Rydberg blockade on a 25-site patch of the honeycomb lattice, at detuning Δ = 3

25 atoms sit on a triangular grid of spacing 1 (dots are empty):
   .   1   2   .   3   .
 .   4   .   5   6   .   .
   .   7   8   .   9  10
11  12   .  13  14   .  15
   .  16  17   .  18  19
 .  20   .  21  22   .   .
   .  23  24   .  25   .
A radius of 2.3 blockades 102 pairs. No such pair may be doubly excited. In units of half the Rabi frequency, H = −Σ σˣᵢ − Δk on the allowed configurations, where k counts excited atoms and Δ = 3. Bound the lowest energy E₀.

Bounds, including those on Hψ/ψ, ⟨k⟩ and the cliques' levels, are rounded outwards (lower ones down, upper ones up). Widths come from the printed bounds.

Keeping the blockade only inside the cliques {1,2,4,5,7,8}, {3,6}, {9,10,14,15,18,19}, {11}, {12,13}, {16,17,20,21,23,24}, {22,25} enlarges the space, which can only lower the energy. Each clique is then a superatom whose drive grows as √size, with lowest level −(3 + √(9 + 4×6))/2 > −4.373, −(3 + √(9 + 4×2))/2 > −3.562 and −(3 + √(9 + 4×1))/2 > −3.303, so E₀ ≥ −3×4.373 − 3×3.562 − 3.303 = −27.108.

Off-diagonal elements are ≤ 0, so E₀ ≥ min Hψ/ψ for any ψ > 0 (Barta). The N(k) configurations with k excitations leave at most F(k) atoms free to be excited. Take ψ = 1.09ᵏ. Then Hψ/ψ (last column) is lowest for an excited set that leaves the most free:
k | N | such a set | its free atoms | F | −k/1.09 − 3k − 1.09F ≥
0 | 1 | {} | {1…25} | 25 | −27.25
1 | 25 | {1} | {3,6,9…25} | 19 | −24.63
2 | 198 | {1,3} | {11…25} | 15 | −24.19
3 | 601 | {1,3,11} | {13,14,15,17,18,19,21…25} | 11 | −23.75
4 | 667 | {1,3,11,15} | {13,17,21…25} | 7 | −23.3
5 | 243 | {1,3,11,13,15} | {23,24,25} | 3 | −22.86
6 | 29 | {1,3,11,13,15,23} | {25} | 1 | −24.6
7 | 1 | {1,3,11,13,15,23,25} | {} | 0 | −27.43
So this ψ gives E₀ ≥ −27.43. From above, ψ = 11.4ᵏ weights the rows by N×129.96ᵏ, mostly k = 5 (1.16%), k = 6 (18.03%) and k = 7 (80.79%). The unrounded weights give ⟨k⟩ ≥ 6.795, so E₀ ≤ −(3 + 2/11.4)⟨k⟩ ≤ −21.57.

Now let ψ be any function of k. Barta gives E₀ ≥ −24.02 if every ratio r(k) = ψ(k+1)/ψ(k) has F(k)r(k) ≤ 24.02 − 3k − k/r(k−1). Rounding each down:
  r(0) = 24.02/25 → 0.9608
  r(1) = (24.02 − 3 − 1/0.9608)/19 → 1.0515
  r(2) = (24.02 − 6 − 2/1.0515)/15 → 1.0745
  r(3) = (24.02 − 9 − 3/1.0745)/11 → 1.1116
  r(4) = (24.02 − 12 − 4/1.1116)/7 → 1.203
  r(5) = (24.02 − 15 − 5/1.203)/3 → 1.6212
  r(6) = (24.02 − 18 − 6/1.6212)/1 → 2.319
and finally 24.02 − 21 − 7/2.319 ≈ 0.0015 ≥ 0. This is a tridiagonal eigenproblem with squared off-diagonals (k+1)F(k) = 25, 38, 45, 44, 35, 18, 7. Rayleigh's upper bound replaces F(k) by its mean (k+1)N(k+1)/N(k), giving 25, 2²×198/25 ≈ 31.7, 3²×601/198 ≈ 27.3, 4²×667/601 ≈ 17.8, 5²×243/667 ≈ 9.11, 6²×29/243 ≈ 4.30, 7²×1/29 ≈ 1.69.

Or each excited atom brings its own factor:
atoms | neighbours | factor | true occupation ≈
1, 15, 23 | 1: {2,4,5,7,8} | 2.34 | 0.91
3, 11, 25 | 3: {2,5,6,9,10} | 2.34 | 0.91
2, 4, 10, 19, 20, 24 | 2: {1,3…8} | 0.47 | 0.001
6, 12, 22 | 6: {2,3,5,8,9,10,13,14} | 0.64 | 0.001
5, 7, 9, 16, 18, 21 | 5: {1,2,3,4,6,7,8,9,13,14} | 0.3 | <0.0001
8, 14, 17 | 8: {1,2,4,5,6,7,9,12,13,14,16,17} | 0.37 | 0.001
13 | 13: {5…9,12,14,16,17,18,21,22} | 2.31 | 0.90
Of the 1765 configurations, none is worse than the first of these three:
  {3,8,11,19,21} excited, none free: −15 − 2/2.34 − 1/0.37 − 1/0.47 − 1/0.3 ≥ −24.019
  {1,6,12,19,21} excited, none free: −15 − 1/2.34 − 2/0.64 − 1/0.47 − 1/0.3 ≥ −24.014
  none excited, all free: −6×2.34 − 6×0.47 − 6×0.3 − 3×0.64 − 3×0.37 − 2.31 ≥ −24.000
So E₀ ≥ −24.019, against −27.43 with one factor.

Barta's and Rayleigh's bounds, each optimized separately, with parameters counted after symmetry and widths relative to the 2.1461 that driving provably gains below −21:
  ψ(k), from the two tridiagonal eigenvalues (7 parameters): [−24.0195, −21.6007], 113%
  a factor per excited atom (7 parameters): [−23.9964, −23.1449], 40%
  × a function of k (13 parameters): [−23.2417, −23.1455], 4.5%
  × a factor per free atom (19 parameters, 0.3 s): [−23.1601, −23.1461], 0.65%
  × pair factors at distance 2 in the blockade graph (40 parameters, 0.5 s): [−23.1520, −23.1461], 0.27%
  eigenvector (all 1765 configurations): [−23.1462, −23.1461]

Eigenvectors also give E₀ ≥ −21.5641 at Δ = 2.75 and −24.7506 at 3.25. By concavity in Δ, the ground state's ⟨k⟩ lies between 4(23.1461 − 21.5641) = 6.328 and 4(24.7506 − 23.1461) = 6.418. So a measurement finds the one maximum independent set with probability ≥ ⟨k⟩ − 6 ≥ 0.328 (numerically 0.52).